Quantum bond vibrations in a C₂₀H₁₄ skeleton with one five-membered ring, one six-membered ring, one seven-membered ring and one eight-membered ring

In a Su–Schrieffer–Heeger model without Coulomb terms, 20 π electrons in all, each of spin ½, move on 20 carbon atoms, bonded along 1–2–3–4–5–6–7–1, 3–10–9–8–4, 8–14–15–16–17–18–19–20–13–14, 9–11–12–13. The one-electron matrix h has −t on each of the 23 bonds, and each t is the coordinate of its own untruncated oscillator, with the potential (t − 1)²/κ and the quantum ω. In units of an unstrained bond's hopping, κ = 1 and ω = 0.1. Enclose the ground energy E, counted from the free oscillators' zero-point energy.

Bounds are rounded outwards (lower ones down, upper ones up), and both terms of a bond's energy are rounded so as to lower it. The tables' gaps come from the printed numbers.

At t = 1, det(x + h) = x²⁰ − 23x¹⁸ + 221x¹⁶ − 2x¹⁵ − 1159x¹⁴ + 26x¹³ + 3629x¹² − 128x¹¹ − 6955x¹⁰ + 296x⁹ + 8015x⁸ − 314x⁷ − 5210x⁶ + 106x⁵ + 1661x⁴ + 26x³ − 187x² − 12x + 1. The occupied Hückel levels are −2.523, −2.108, −1.788, −1.580, −1.510, −1.322, −1.237, −0.810, −0.491, −0.048, which before rounding give −26.837. A Lewis structure that doubles 1–7, 2–3, 4–8, 5–6, 9–10, 11–12, 13–20, 14–15, 16–17, 18–19, at t = 2, gives E ≤ −10·3 = −30.

At any geometry the electrons' energy is at least −tr|X|, with X = h − μ, and tr|X| ≤ tr(A + XA⁻¹X)/2 for every matrix A > 0. That is quadratic in the t's, so H lies above a set of softened harmonic oscillators. For μ = 0 and a diagonal A, each atom adds −A/2. A bond gains −ct², with c the mean of 1/A on its two atoms, and its ground energy is −c/(1 − κc) + (ω/2)(√(1 − κc) − 1).
A = 2.5, as in McClelland's bound, gives E ≥ −20·1.25 − 23(0.6667 + 0.0113) = −40.594. Better, take A = 2.4 on the 14 atoms with two bonds and 2.8 on the six atoms with three bonds:
ten bonds of type 2–2: c = 5/12, 1 − κc = 7/12, energy −0.7143 − 0.0119
eight bonds of type 2–3: c = 65/168, 1 − κc = 103/168, energy −0.6311 − 0.0109
five bonds of type 3–3: c = 5/14, 1 − κc = 9/14, energy −0.5556 − 0.01
So E ≥ −(14·2.4 + 6·2.8)/2 − 10·0.7262 − 8·0.642 − 5·0.5656 = −40.426.

From above, relaxing the bonds to t = 1 + κp, with p the bond order, moves the levels to −3.89, −3.31, −2.89, −2.52, −2.43, −2.19, −1.95, −1.28, −0.96, −0.45, at an elastic cost of 8.560. From the unrounded levels, that determinant gives E ≤ −35.213, and mixing in states with one phonon and one electron–hole pair gives E ≤ −35.308 (50 ms). The unrounded levels' HOMO–LUMO gap goes from 0.169 to 1.077. The tables give upper minus lower bound relative to the upper bound's gain over Hückel, here 8.471. The choice A = |X|, with μ at the Fermi level, makes the inequality exact at one geometry. At the relaxed one its diagonal is 2.15, 2.07, 2.42, 2.36, 2.05, 2.14, 2.09, 2.37, 2.45, 2.00, 2.11, 2.16, 2.38, 2.35, 2.10, 2.12, 2.11, 2.11, 2.13, 2.09. The first two rows are worked above, and each later bound is a separate certificate with a full matrix A.
A | E ≥ | gap
a number | −40.594 | 62%
by number of bonds | −40.426 | 60%
|X| with every t ≈ 1.58 | no bound: the oscillators are unstable | undefined
|X| at the relaxed geometry | −35.718 | 4.8%
optimized (0.1 s) | −35.699 | 4.6%

At the relaxed geometry the comparison potential touches the true one and is convex, so for classical nuclei that geometry is the global minimum (to 10⁻⁶ in energy). The optimized A leaves frequencies of 0.24 to 0.80 times ω. Against the determinant it loses 0.486, 3.0% of that in the potential's minimum and 97.0% in zero-point energy, while the phonon admixture gains 0.095. Uncertified:
bonds | Hückel p | relaxed t | mean t in the lower bound
1–2 | 0.70 | 1.78 | 1.74
1–7 | 0.60 | 1.51 | 1.54
2–3 | 0.54 | 1.47 | 1.49
3–4 | 0.43 | 1.35 | 1.37
3–10 | 0.63 | 1.73 | 1.68
4–5 | 0.64 | 1.73 | 1.68
4–8 | 0.48 | 1.43 | 1.45
5–6 | 0.62 | 1.53 | 1.56
6–7 | 0.68 | 1.76 | 1.71
8–9 | 0.47 | 1.53 | 1.51
8–14 | 0.59 | 1.59 | 1.57
9–10 | 0.56 | 1.49 | 1.52
9–11 | 0.57 | 1.58 | 1.55
11–12 | 0.68 | 1.70 | 1.70
12–13 | 0.61 | 1.60 | 1.58
13–14 | 0.56 | 1.63 | 1.58
13–20, 14–15 | 0.39 | 1.30 | 1.35
15–16, 19–20 | 0.81 | 1.90 | 1.84
16–17, 18–19 | 0.45 | 1.32 | 1.38
17–18 | 0.79 | 1.89 | 1.83

one change | range of relaxed t | E ≥, relaxed A | E ≥, optimized A | E ≤ | gap
ω = 0.03 | as above | −35.365 | −35.363 | −35.243 | 1.4%
ω = 0.3 | as above | −36.728 | −36.595 | −35.471 | 13%
ω = 0.5 | as above | −37.737 | −37.415 | −35.608 | 21%
ω = 1 | as above | −40.261 | −39.258 | −35.882 | 37%
κ = 0.1 | 1.04 to 1.08 | −27.752 | −27.748 | −27.673 | 9.0%
κ = 0.2 | 1.07 to 1.17 | −28.651 | −28.642 | −28.511 | 7.8%
κ = 0.3 | 1.11 to 1.25 | −29.540 | −29.529 | −29.351 | 7.1%
κ = 1.2 | 1.34 to 2.09 | −37.496 | −37.471 | −37.037 | 4.3%
κ = 1.5 | 1.40 to 2.38 | unstable | −40.148 | −39.659 | 3.8%